Josephson array at offset charge 1/2 on the square bilayer: moment bootstrap

On the infinite square bilayer (one layer directly above the other), each site has a phase θ and an integer charge n = −i∂/∂θ. A site has 4 in-plane bonds and 1 interlayer bond. With ν = n − 1/2 and θ_ij = θ_i − θ_j,
H = ½ Σ ν_i² + (1/8) Σ_⟨ij⟩ ν_i ν_j − 0.2 Σ_in-plane cos θ_ij − 0.2 Σ_interlayer cos θ_ij.
Bound the ground-state energy per site, e.

Bounds and proved ranges are rounded outwards (lower ends down, upper ends up). Gaps come from the rounded bounds.

A first lower bound is an uncertainty relation. Let C + iS = 0.2 Σ_in-plane exp i(θ − θ_j) + 0.2 exp i(θ − θ_interlayer) around a site, so that C² + S² ≤ 1. For A = ν − iS, A†A ≥ 0 reads ν² ≥ C − S². Using 2ν_i ν_j ≥ −ν_i² − ν_j², a site's energy is at least (3/16)ν² − ½C ≥ (3/16)C² − (5/16)C − 3/16, so e ≥ −61/192. Using instead ν² ≥ 1/4 and C ≤ 1 gives −29/64.

Trial states give the upper bounds −0.067 from a mean-field product with ⟨n⟩ = 0.50 and |⟨exp iθ⟩| = 0.71; −0.078 from a product of clusters of 4 sites.

The bootstrap works with the moments of a large periodic lattice's ground state, which stays a ground state when averaged over the space group, complex conjugation, the global phase and (θ, ν) → (−θ, −ν). Let 1 be a neighbour of site 0 across an in-plane bond and 2 be a neighbour across an interlayer bond, and average over the choices. Products are Weyl-ordered. Then
e = ½⟨ν²⟩ + ¼⟨ν₀ν₁⟩ + (1/16)⟨ν₀ν₂⟩ − 0.4⟨cos(θ₀ − θ₁)⟩ − 0.1⟨cos(θ₀ − θ₂)⟩.
Minimizing this under constraints that the ground state obeys gives a lower bound. For any operators O, the matrix ⟨O†O′⟩ is positive (positivity), and ⟨[H, O]⟩ = 0 (stationarity). As no O can lower the energy, the matrix G(O, O′) = ½⟨O†[H, O′] + O′†[H, O]⟩ is positive too (stability). For example,
G(ν, ν) = 0.4⟨cos(θ₀ − θ₁)⟩ + 0.1⟨cos(θ₀ − θ₂)⟩
G(exp(iθ), exp(iθ)) = 1/2

The first rung is positivity for the operators 1, ν₀, and ν_j and exp ±iθ_0j for the 5 neighbours j of site 0. Later rungs add stationarity and stability, which grow with the moments in use, and these groups of operators (not counting any that the first rung has):
phases (18 operators): exp iθ within two steps
far (52 operators): ν and exp iθ_ij on bonds with an end within one step
two-step (44 operators): exp iθ_ik for two-step paths ijk that contain site 0
doubles (70 operators): exp 2iθ_ij on bonds at site 0, and exp ±i(θ_ji + θ_jk) for paths ijk that contain site 0
kicks (32 operators): exp iθ_i times 1, ν_i, ν_j or exp iθ_ij on the same bonds
currents (20 operators): ν_i exp ±iθ_ij there
integers: ⟨O†N(N − 1)O′⟩ is positive for phase factors O, as N = n₀ or n₀ + n_j is a whole number
Each dual certificate is checked in interval arithmetic. Its residual is controlled by a priori bounds from ⟨ν²⟩ ≤ 3.8, which holds because e is at most the energy of n = 0.

Each row keeps the earlier constraints. Where there was a choice, the first column shows the gap that each candidate would leave, and the best was taken. Gaps to −0.078 are relative to the best trial state's gain over the state n = 0, which is 13/64 + 0.078 ≈ 0.281.
gap if added | added | moments | largest matrix | e ≥ | gap | seconds (other candidates excluded)
– | first rung | 16 | 17 | −0.198 | 43% | 0.01
phases 43%, far 38%, two-step 33%, doubles 30%, kicks 26%, currents 26%, integers 42%, stationarity 43%, stability 43% | kicks | 51 | 32 | −0.151 | 26% | 0.03
phases 23%, far 25%, two-step 25%, doubles 26%, currents 26%, integers 26%, stationarity 26%, stability 24% | phases | 74 | 44 | −0.143 | 23% | 0.04
far 23%, two-step 23%, doubles 23%, currents 23%, integers 23%, stationarity 23%, stability 22% | stability | 579 | 44 | −0.139 | 22% | 0.5
far 22%, two-step 22%, doubles 22%, currents 22%, integers 22%, stationarity 21% | stationarity | 579 | 44 | −0.138 | 21% | 0.6
far 21%, two-step 21%, doubles 20%, currents 21%, integers 21% | doubles | 796 | 87 | −0.135 | 20% | 1
far 20%, two-step 20%, currents 19%, integers 20% | currents | 1200 | 107 | −0.131 | 19% | 4
far 17%, two-step 18%, integers 19% | far | 1632 | 159 | −0.126 | 17% | 8
two-step 16%, integers 16% | integers | 1638 | 159 | −0.123 | 16% | 8
– | two-step | 2052 | 203 | −0.121 | 15% | 16
The last rung has 81 stationarity equations. Its gap is 18% without currents, 17% without far, 16% without doubles, 16% without integers, 16% without two-step, 16% without stationarity and still 15% without any one of stability, phases or kicks.

Some optimal moments of the first and last rungs follow. They are uncertified, and quantities at an optimum use their unrounded values. Extremizing a moment on the last rung, with the energy held below the best trial state's, proves a range for it. A dash marks a first-rung moment that isn't in e, or a range that wasn't calculated.
moment | first rung | last rung | proved range
⟨ν²⟩ | 0.22 | 0.37 | 0.28 to 0.62
⟨cos(θ₀ − θ₁)⟩ | 0.59 | 0.56 | 0.34 to 0.64
⟨cos(θ₀ − θ₂)⟩ | 0.59 | 0.56 | 0.04 to 0.66
⟨ν₀ν₁⟩ | −0.044 | −0.083 | –
⟨cos(2θ₀ − 2θ₁)⟩ | – | 0.088 | –
In all, −0.121 ≤ e ≤ −0.078. Fitted to the last rung's moments, the operator A ≈ ν₀ − 0.27i Σ_in-plane sin θ_0j − 0.27i Σ_interlayer sin θ_0j + 0.049i Σ_in-plane sin 2θ_0j + 0.05i Σ_interlayer sin 2θ_0j has ⟨A†A⟩ = 0.017 before rounding, against 0.37 for its first term alone, so its square is a nearly tight constraint.

With kicks, phases, stability, stationarity and doubles added, at other Josephson couplings:
factor | e ≥ | trial state's e | ⟨ν²⟩
1/4 | −0.006 | 0.047 | 0.004 to 0.35
1/2 | −0.030 | 0.036 | 0.01 to 0.58
2 | −0.442 | −0.376 | 0.41 to 1.07
4 | −1.177 | −1.089 | 0.77 to 1.40